Random springs in a harmonic maple-leaf lattice: the zero-point energy

Atoms of mass 1 on the infinite maple-leaf lattice (the 3.3.3.3.6 tiling, whose bonds form disjoint hexagons, disjoint triangles and dimers) have one displacement x each. A site has 2 hexagon bonds, 2 triangle bonds and 1 dimer bond. A bond costs ½K(x_i − x_j)², with K = 1 (hexagon), 1 (triangle) and 1 (dimer). Independently, with probability 2/3, each bond has its stiffness multiplied by 4.
Bound the quantum ground-state energy per atom, e, with ħ = 1.

Bounds and ranges, including those in percent, are rounded outwards (lower ends down, upper ends up). Gaps and other percentages come from the printed bounds.

Let ξ = 1 or 4 be the factor on a bond's stiffness, so that ξ_k = ⟨ξᵏ⟩ = 3, 11, 43, 171, 683. With D the force-constant matrix in mass-weighted coordinates, e = ½ tr √D per atom. This is 1.07409 to 1.07412 if every ξ = 1, and 2.14818 to 2.14824 if every ξ = 4. It is jointly concave in the ξ's and, as a trace norm, jointly convex in their square roots. By Jensen's inequality, the uniform crystal with ξ = 3 gives e ≤ 1.8605, and that with ξ = 25/9 = ⟨√ξ⟩² gives e ≥ 1.7901. The latter is also the energy of two pure domains, up to rounding.

At most μ₀ = 1 mode per atom can have ω > 0. The moments μ_k = tr Dᵏ per atom are sums over closed walks on the springs. Staying on one has the weight K(1/m_i + 1/m_j), and stepping to another at the same atom ±K/m. Using one bond j times brings a factor ξ_j:
μ₁ = 5ξ₁ = 15
μ₂ = 10ξ₂ + 20ξ₁² = 290
μ₃ = 20ξ₃ + 120ξ₁ξ₂ + 52ξ₁³ = 6224
μ₄ = 40ξ₄ + 320ξ₁ξ₃ + 180ξ₂² + 696ξ₁²ξ₂ + 36ξ₁⁴ = 141720
μ₅ = 80ξ₅ + 800ξ₁ξ₄ + 1000ξ₂ξ₃ + 2440ξ₁²ξ₃ + 2700ξ₁ξ₂² + 1920ξ₁³ξ₂ − 320ξ₁⁵ = 3354900

Now 2e sums ω over the modes, and μ_k sums ω²ᵏ. By Hölder's inequality, e ≤ ½√(μ₀μ₁) ≤ 1.9365 and e ≥ ½√(μ₁³/μ₂) ≥ 1.7057. Polynomials that are nonnegative for ω ≥ 0 and have no odd power beyond ω, summed over the modes, do better:
(ω − 3)²(ω − 5)²(ω² + 16ω + 79) = ω⁶ − 83ω⁴ + 3811ω² − 15360ω + 17775 ≥ 0, so 30720e ≤ 17775μ₀ + 3811μ₁ − 83μ₂ + μ₃, or e ≤ 1.8586.
ω(ω − 3)²(ω − 5)²(79ω³ + 1264ω² + 7201ω + 15360) = 79ω⁸ − 5597ω⁶ + 145549ω⁴ − 2066175ω² + 3456000ω ≥ 0, so 6912000e ≥ 2066175μ₁ − 145549μ₂ + 5597μ₃ − 79μ₄, or e ≥ 1.7973.

Such polynomials with n double roots need the moments up to μ_2n, and the best roots are Gauss nodes. The moments are exact, from an expansion in the fluctuations of ξ with the listed number of terms.
n | μ_2n/μ_(2n−1) | terms | e ≥ | e ≤ | gap/upper bound | seconds from n − 1 to n
2 | 22.8 | 143 | 1.800 | 1.856 | 3.0% | 0.003
3 | 24.3 | 1244 | 1.8226 | 1.8438 | 1.1% | 0.006
4 | 25.3 | 9950 | 1.8306 | 1.8407 | 0.55% | 0.03
5 | 25.9 | 76828 | 1.8339 | 1.8396 | 0.31% | 0.4
6 | 26.3 | 582342 | 1.8354 | 1.8390 | 0.20% | 3
In all, 1.8354 ≤ e ≤ 1.8390.

The random mixture lies 2.5% to 2.8% above two pure domains. At other probabilities, with n = 5:
probability | μ₁ | μ₂ | e ≥ | e ≤ | excess over domains
0.1 | 6.5 | 58.8 | 1.1972 | 1.2044 | 1.3% to 2.0%
0.25 | 8.75 | 108.75 | 1.3802 | 1.3877 | 2.7% to 3.4%
0.5 | 12.5 | 210 | 1.6619 | 1.6684 | 3.1% to 3.6%
0.75 | 16.25 | 333.75 | 1.9156 | 1.9208 | 1.9% to 2.2%
0.9 | 18.5 | 418.8 | 2.0559 | 2.0605 | 0.7% to 1.0%